The best order of 6 unequal line charges in a linear harmonic trap

6 classical particles move on the x axis: 1 of kind A (charge q = 1, trap energy 1.5x²), 2 of kind B (charge q = 2, trap energy 2x²), 2 of kind C (charge q = 4, trap energy 1.5x²) and 1 of kind D (charge q = 4, trap energy 2x²). A pair at distance r adds −qq′ ln r. Find the order in the ground state, and enclose its energy E₀.

Bounds, including the cost of other orders, are rounded outwards (lower ones down, upper ones up), and the closest rival's energy down and its slack up. Percentages come from the printed bounds.

Clusters first. Write each trap energy as kx²/2. The k total 21, so Lagrange's identity bounds the trap energy below by Σ_pairs kk′r²/42, and each pair can be minimized alone.
pair | number | energy | best r | minimum
AB | 2 | (2/7)r² − 2 ln r | 1.871 | −0.2528
AC | 2 | (3/14)r² − 4 ln r | 3.055 | −2.4672
AD | 1 | (2/7)r² − 4 ln r | 2.646 | −1.8918
BB | 1 | (8/21)r² − 4 ln r | 2.291 | −1.3165
BC | 4 | (2/7)r² − 8 ln r | 3.742 | −6.5562
BD | 2 | (8/21)r² − 8 ln r | 3.24 | −5.4055
CC | 1 | (3/14)r² − 16 ln r | 6.11 | −20.9591
CD | 2 | (2/7)r² − 16 ln r | 5.292 | −18.6576
So E₀ ≥ −103.96. The sum of a triple's three such pair energies has the minimum (certified as below) BAB −1.359 (×1), BAC −9.028 (×4), BAD −7.196 (×2), CAC −25.893 (×1), CAD −22.988 (×2), BBC −13.310 (×2), BBD −10.741 (×1), CBC −33.745 (×2), CBD −30.014 (×4), CDC −54.803 (×1). Each pair lies in 4 triples, and dividing the total by 4 gives E₀ ≥ −100.87. The 15 clusters of 4, divided by 6, give −96.23. The 6 clusters of 5, divided by 4, give −92.02.

In a fixed order each pair energy is convex in x′ − x, so it lies above its tangent at trial positions, a constant force qq′/r. The particles then decouple. With G the net force on one from the others, minimizing kx²/2 − Gx gives E ≥ E_trial − Σ (kx − G)²/(2k) for that whole order. Take CBBADC at −3.87, −1.48, −0.48, 0.25, 1.57, 4.14. For each later particle, a row gives the distance, the pair energy and the force on that particle.
C₁ | 2.39, −6.9703, 3.347 | 3.39, −9.7666, 2.36 | 4.12, −5.6634, 0.971 | 5.44, −27.1005, 2.941 | 8.01, −33.2911, 1.998
B₂ | 1, 0, 4 | 1.73, −1.0962, 1.156 | 3.05, −8.9211, 2.623 | 5.62, −13.8107, 1.423
B₃ | 0.73, 0.6294, 2.74 | 2.05, −5.7427, 3.902 | 4.62, −12.2432, 1.732
A₄ | 1.32, −1.1105, 3.03 | 3.89, −5.4336, 1.028
D₅ | 2.57, −15.1025, 6.226
particle | G | kx | slack
C₁ | −11.617 | −11.61 | 8.2×10⁻⁶
B₂ | −5.855 | −5.92 | 0.00053
B₃ | −2.014 | −1.92 | 0.0011
A₄ | 0.809 | 0.75 | 0.00058
D₅ | 6.27 | 6.28 | 1.3×10⁻⁵
C₆ | 12.407 | 12.42 | 2.8×10⁻⁵
The rows' pair energies sum to −82.7919 − 23.828 − 17.3565 − 6.5441 − 15.1025, and the trap adds 58.0399. The minimum for CBBADC is therefore in [−87.5854, −87.5831].

trial for CBBADC | lower | upper | gap/(Σ_pairs qq′)
equal spacing 1.6 from −4, matched to the equilibrium | −107 | −77 | 26%
equilibrium rounded to 0.1 | −87.650 | −87.553 | 0.084%
equilibrium rounded to 0.01 | −87.5854 | −87.5831 | 0.0020%
equilibrium rounded to 0.001 | −87.583651 | −87.583638 | 1.1×10⁻⁵%
Here Σ_pairs qq′ = 116. Measured from the final upper bound, the cluster bounds leave 14%, 11%, 7.5% and 3.8%.

The closest rival, CBABDC, taken at −3.8, −1.4, −0.6, 0.1, 1.6, 4.2, has the unbalanced forces −0.198, −0.329, 0.041, −0.109, 0.227, −0.233, so it can't go below its energy less its slack, −87.359 − 0.038 = −87.397. Certifying all 90 orders (up to reflection) at their equilibria, in interval arithmetic, took 0.2 s. The table has the lowest 14 and the highest two.
rank | order | spacings | E, at least
1 | CBBADC | 2.39, 0.99, 0.74, 1.32, 2.57 | −87.583642
2 | CBABDC | 2.40, 0.83, 0.70, 1.52, 2.56 | −87.377
3 | CABBDC | 2.30, 0.66, 0.94, 1.53, 2.56 | −86.36
4 | CBADBC | 2.40, 0.84, 1.02, 1.28, 2.39 | −84.31
5 | CADBBC | 2.31, 0.88, 1.35, 0.99, 2.39 | −83.97
6 | CABDBC | 2.31, 0.66, 1.28, 1.28, 2.39 | −83.20
7 | CCABBD | 2.44, 1.45, 0.73, 0.97, 1.97 | −82.72
8 | CCBABD | 2.43, 1.64, 0.71, 0.80, 1.98 | −82.64
9 | CCBBAD | 2.43, 1.65, 0.94, 0.66, 1.86 | −81.78
10 | CBBACD | 2.40, 0.99, 0.74, 1.34, 2.07 | −81.34
11 | CBABCD | 2.41, 0.83, 0.69, 1.54, 2.06 | −81.10
12 | CABBCD | 2.31, 0.66, 0.93, 1.55, 2.06 | −80.05
13 | CBCABD | 2.38, 1.24, 1.04, 0.81, 1.98 | −77.84
14 | CACBBD | 2.29, 0.83, 1.38, 0.97, 1.97 | −77.77
89 | ABDCCB | 0.54, 1.05, 1.78, 1.87, 0.99 | −46.53
90 | ABCCDB | 0.52, 0.98, 1.80, 1.78, 1.08 | −44.80
The first equilibrium's energy is at most −87.583641. So −87.583642 ≤ E₀ ≤ −87.583641, and the ground state is CBBADC. Any inequivalent order costs at least 0.20 more, about 0.17% of Σ_pairs qq′.